Zero-point energy of ²⁰⁵Tl²⁸Si from local energies

The ⁴Σ⁻ state of ²⁰⁵Tl²⁸Si, not rotating and with electron spin ignored, is modelled in cm⁻¹ on the whole line by

H = −0.8286 d²/dx² + V, V = 16880y² − 400y³ + 1600y⁴, y = 1 − e⁻ˣ < 1.

Here x = 1.1(r − 2.675) for a bond length r in Å, and the reduced mass 24.617 u gives the kinetic coefficient K = 0.8286. V was fitted to CCSD(T)/def2-TZVPP energies from 2.41 to 3.12 Å (rms error 0.5 cm⁻¹ about its unrounded minimum) and made to keep a single well outside that range; the rounded numbers define H.

Enclose the lowest eigenvalue E₀, and test the spectroscopic formulas for ²⁰⁵Tl²⁸Si against it. All claims are about this model, not about experiment.

Bounds, including any figure marked "at least", are rounded outwards (lower ones down, upper ones up). Slacks and percentages come from the printed numbers.

Expanding, V = 16880(x² − 1.024x³ + 0.7137x⁴ + …). Perturbation theory then gives levels Y₀₀ + ωₑ(v + ½) − ωₑxₑ(v + ½)², with ωₑ = 2√(0.8286·16880) = 236.531334, ωₑxₑ = 0.741115 and Dunham's constant Y₀₀ = 0.031805.

A Morse curve D(y − η)² has levels (2v + 1)√(KD)(1 − η) − K(v + ½)². With D = 16864.8 and η = 3.7×10⁻⁵, V minus that curve is about −2.309×10⁻⁵ + 1.248y + 15.2y² − 400y³ + 1600y⁴, which is at least −0.016 (lowest at y = −0.021). So

E₀ ≥ √(0.8286·16864.8)·0.999963 − 0.8286/4 − 0.016 ≥ 117.98.

For A = d/dx + W(y), H = K A†A + U with U = V − KW² + K(1 − y)dW/dy, so E₀ ≥ min U. A linear W repeats the Morse comparison. A term wy² in W would cancel the −400y³ at w ≈ −1.69, and keeps U bounded below for |w| < √(1600/0.8286) = 43.9. Take

W = −0.5118 + 142.78y − 1.68y²,
U ≈ 118.0905 + 0.007961y − 10.59y² − 2.487y³ + 1598y⁴.

U has minima 118.0729 at y = −0.057 and 118.0729 at y = 0.058, so E₀ ≥ 118.072. That removes 70% of the Morse bound's slack. It is still 0.040 under the best upper bound below, 118.1119723. In an uncertified grid solution the discarded K⟨A†A⟩ accounts for 3.7×10⁻⁵ cm⁻¹, and the rest is the mean of U above the bound.

From above, take φ = exp(−142.38x − 142.9e⁻ˣ). Integrating by parts, 285.8⟨yⁿ⁺¹⟩ = (1.04 − n)⟨yⁿ⟩ + n⟨yⁿ⁻¹⟩, so ⟨y⟩ = 0.003639, ⟨y²⟩ = 0.00349945961, ⟨y³⟩ = 1.3710×10⁻⁵ and ⟨y⁴⟩ = 3.66393×10⁻⁵. The kinetic energy is 0.8286·142.38/2, and

E₀ ≤ ⟨H⟩ ≈ 58.9880340 + 59.0708782 − 0.0054840 + 0.0586229, at most 118.112052.

The local energy Hφ/φ ≈ 118.183 + 4.736y − 40.35y² − 400y³ + 1600y⁴ has variance σ² = 0.060545. Also V ≥ 16880(y − 0.0001)² − 0.2, which puts E₁ above 352.6. Temple's inequality, E₀ ≥ ⟨H⟩ − σ²/(E₁ − ⟨H⟩), then lowers ⟨H⟩ by 0.060545/(352.6 − 118.112052) ≈ 0.0002582, to E₀ ≥ 118.111792.

Now multiply φ by a polynomial F(y). Any positive ψ gives Barta's bound E₀ ≥ min Hψ/ψ, which is the factorization with W = −ψ′/ψ; a linear program chooses F for it. Temple's bound uses the F of lowest energy (Ritz's). Each slack is the distance below 118.1119723, relative to the anharmonic shift |E₀ − ωₑ/2| = 0.154.

degree ≤ | Barta | slack | Temple | slack | Ritz (upper) | time
0 | 116.74 | 891% | 118.111792 | 0.12% | 118.112052 | 200 ms
2 | 117.95 | 105% | 118.11179 | 0.12% | 118.112049 | 400 ms
4 | 118.077 | 23% | 118.1119719 | 0.00026% | 118.1119724 | 500 ms
6 | 118.11155 | 0.27% | 118.1119722 | 6.5×10⁻⁵% | 118.1119723 | 700 ms
8 | 118.111951 | 0.014% | 118.1119722 | 6.5×10⁻⁵% | 118.1119723 | 1.1 s

Barta's certificate for degree ≤ 4 is F = 1 − 0.0081y + 0.054y² + 0.604y³ + 0.23y⁴. Its local energy dips to 118.0777 at y = −0.059 and 118.0784 at y = 0.057, while φ has an rms width of 0.059 in y. Sturm's theorem shows that neither F nor (H − 118.077)(Fφ)/φ has a root with y ≤ 1.

Barta's bound passes Temple's for φ alone at degree 8. For ²⁰⁵Tl²⁸Si the best enclosure is 118.1119722 ≤ E₀ ≤ 118.1119723 cm⁻¹. Hence ωₑ/2 = 118.266 is too high by at least 0.15, ωₑ/2 − ωₑxₑ/4 = 118.0804 is too low by at least 0.031 and ωₑ/2 − ωₑxₑ/4 + Y₀₀ = 118.112193 is too high by at least 0.00022.

Gaps and ratios use the printed bounds unless stated. Intermediate decimals and uncertified values are each rounded from full precision, but the tested formulas use the printed constants. The final lower bound is the table's at degree 6, and the worked certificates are lower rungs.